Quantum Max Cut on a graph with 5 vertices and 5 edges

On 5 qubits, hᵢⱼ = (1 − SWAPᵢⱼ)/2 projects on a singlet. Bound the top eigenvalue λ of Σ hᵢⱼ over the 5 edges 1–2, 2–3, 3–4, 3–5, 4–5.

Bounds are rounded outwards (lower ones down, upper ones up). Percentages come from the printed bounds, and the share of λ that the matching achieves is rounded down.

Any state's score bounds λ from below. A maximum cut, {1,3,5} | {2,4}, misses 3–5, and scores 4/2 as a product state. Singlets on the matching 2–3, 4–5 leave 1/4 on the other edges, and score 2 + 3/4 = 2.75.

From above, a star of d edges has Σh ≤ (d+1)/2, so the positive parts of 2⟨h⟩ − 1 form a fractional matching. Its dual, yᵢ + yⱼ ≥ 1 with y = 1 on {2} and 1/2 on {3,4,5} (0 elsewhere), gives λ ≤ (5 + 2.5)/2 = 3.75.

Squares of Hermitian operators are nonnegative, and expand by h² = h and {hᵢⱼ, hᵢₖ} = (hᵢⱼ + hᵢₖ − hⱼₖ)/2.
  (3 − 2(h₁₂ + h₂₃))² = 9 − 6(h₁₂ + h₂₃) − 2h₁₃, weight 1
  (3 − 2(h₃₄ + h₃₅ + h₄₅))² = 9 − 6(h₃₄ + h₃₅ + h₄₅), weight 1
The weighted sum is ≥ 0, with constant 9 + 9 = 18. Dropping non-edges, each coefficient of −h should reach 6:
  1–2: 6
  2–3: 6
  3–4, 3–5: 6
  4–5: 6
So λ ≤ 18/6 = 3.

An eigenstate of total spin 1/2 attains this, so λ = 3 exactly, and the stars are 25% off. At level k of a hierarchy, a semidefinite program finds the best sum of squares of degree-k polynomials in Paulis or swaps:
  Pauli level 1 (7 moments): λ ≤ 3.8751, 29% off
  swap level 1 (16 moments): λ ≤ 3.00001, <0.001% off

Total spin 5/2 scores 0. For each lower total spin S, the top eigenvalue, and its bound from swap level 1 with ⟨hS²⟩ = S(S+1)⟨h⟩ imposed:
  S = 3/2, irrep [4,1], dimension 5 − 1 = 4: x/2 ≈ 2.085, where x³ − 7x² + 13x − 5 = 0; bound 2.086
  S = 1/2, irrep [3,2], dimension 10 − 5 = 5: 3; bound 3.001
Only S = 1/2 has a bound reaching λ.

By the printed squares alone, the matching achieves 2.75/3 ≥ 91.6% of λ.